Temple and Schur bounds for Cu₂Mn₂ as a butterfly

Sites 1, 2 are Cu²⁺ (s = 1/2); sites 3, 4 are Mn²⁺ (s = 5/2). H = Σ J Sᵢ·Sⱼ over 5 bonds (model values, cm⁻¹):
J = 40 on 1–2
J = 30 on 1–4, 2–3
J = 26 on 1–3
J = 20 on 2–4
Bound E(S), the lowest energy of total spin S, and find the ground state's spin.

Bounds are rounded outwards (lower ones down, upper ones up), and the squared elements w and the terms of Schur's sum are rounded up. Errors and differences come from the printed numbers.

With S(…) summing spins, H is H₀ = 40 S₁·S₂ + 26 S(1,2)·S(3,4) plus V = 4 S₁·S₄ + 4 S₂·S₃ − 6 S₂·S₄. If S(1,2) and S(3,4) have spins a and b, H₀ has Kambe's levels ε = 7 a(a+1) − 13 b(b+1) + 13 S(S+1) − 30. Piece by piece,
  4 S₁·S₄ ≥ −4×(1/2)×(5/2 + 1) = −7
  4 S₂·S₃ ≥ −4×(1/2)×(5/2 + 1) = −7
  −6 S₂·S₄ ≥ −6×(1/2)×(5/2) = −7.5
So V ≥ −7 − 7 − 7.5 = −21.5.

By Weyl, a sector's nth level is at least its nth ε − 21.5; ρ is this bound for n = 2. Its first Kambe state has ⟨H⟩ = η ≥ E, where each bond of V adds J × projection factors × the dot product of the groups it joins. V's squared elements w to other states follow from 6j symbols, and only nonzero ones are listed. Temple gives E ≥ η − Σw/(ρ − η) if η < ρ. The Schur complement gives E ≥ L if L < ρ and Σ w/(ε − 21.5 − L) ≤ η − L.

S = 4, 4 multiplets: (a, b) = (1, 5) at ε = −146, (0, 4) at −30, (1, 4) at −16, (1, 3) at 88.
  η = −146 + 4×(1/2)×(1/2)×(−6) + 4×(1/2)×(1/2)×(−6) − 6×(1/2)×(1/2)×(−6) = −149, and ρ = −51.5.
  To (0, 4) at −30: w = (4 + 4 + 6)²×55/144 < 74.862
  To (1, 4) at −16: w = (4 − 4 − 6)²×11/36 = 11
  Temple: E ≥ −149 − 85.862/97.5 ≥ −149.881.
  Schur: L = −149.86 works, as 74.862/98.36 + 11/112.36 ≤ 0.76111 + 0.0979 = 0.85901 ≤ 0.86.

S = 3, 4 multiplets: (a, b) = (1, 4) at ε = −120, (0, 3) at −30, (1, 3) at −16, (1, 2) at 62.
  η = −120 + 4×(1/2)×(1/2)×(−5) + 4×(1/2)×(1/2)×(−5) − 6×(1/2)×(1/2)×(−5) = −122.5, and ρ = −51.5.
  To (0, 3) at −30: w = (4 + 4 + 6)²×5/7 = 140
  To (1, 3) at −16: w = (4 − 4 − 6)²×15/28 < 19.29
  Temple: E ≥ −122.5 − 159.29/71 ≥ −124.744.
  Schur: L = −124.636 works, as 140/73.136 + 19.29/87.136 ≤ 1.9143 + 0.2214 = 2.1357 ≤ 2.136.

Diagonalization certifies −149.73564 ≤ E(4) ≤ −149.73563. Errors from that upper end, relative to η − E ≈ −149 + 149.73563 = 0.73563, with Schur and Ritz keeping the lowest Kambe states exactly:
  Weyl: ≥ −167.5 (2415%)
  Temple: ≥ −149.881 (20%)
  1 state: ≥ −149.86 (17%), ≤ −149 (100%)
  2 states: ≥ −149.758 (3.0%), ≤ −149.625 (15%)
  3 states: ≥ −149.73582 (0.026%), ≤ −149.7339 (0.24%)
Second-order perturbation theory, −149 − 74.862/116 − 11/130 ≈ −149.7300, is too high by 0.77% of η − E.

For other spins Weyl gives E(2) ≥ −115.5 from (1, 3), E(1) ≥ −89.5 from (1, 2), E(0) ≥ −63.5 from (1, 1), and no less for the rest. So S = 4 is lowest, by between −124.636 + 149.73563 = 25.09963 and −122.5 + 149.73564 = 27.23564 cm⁻¹.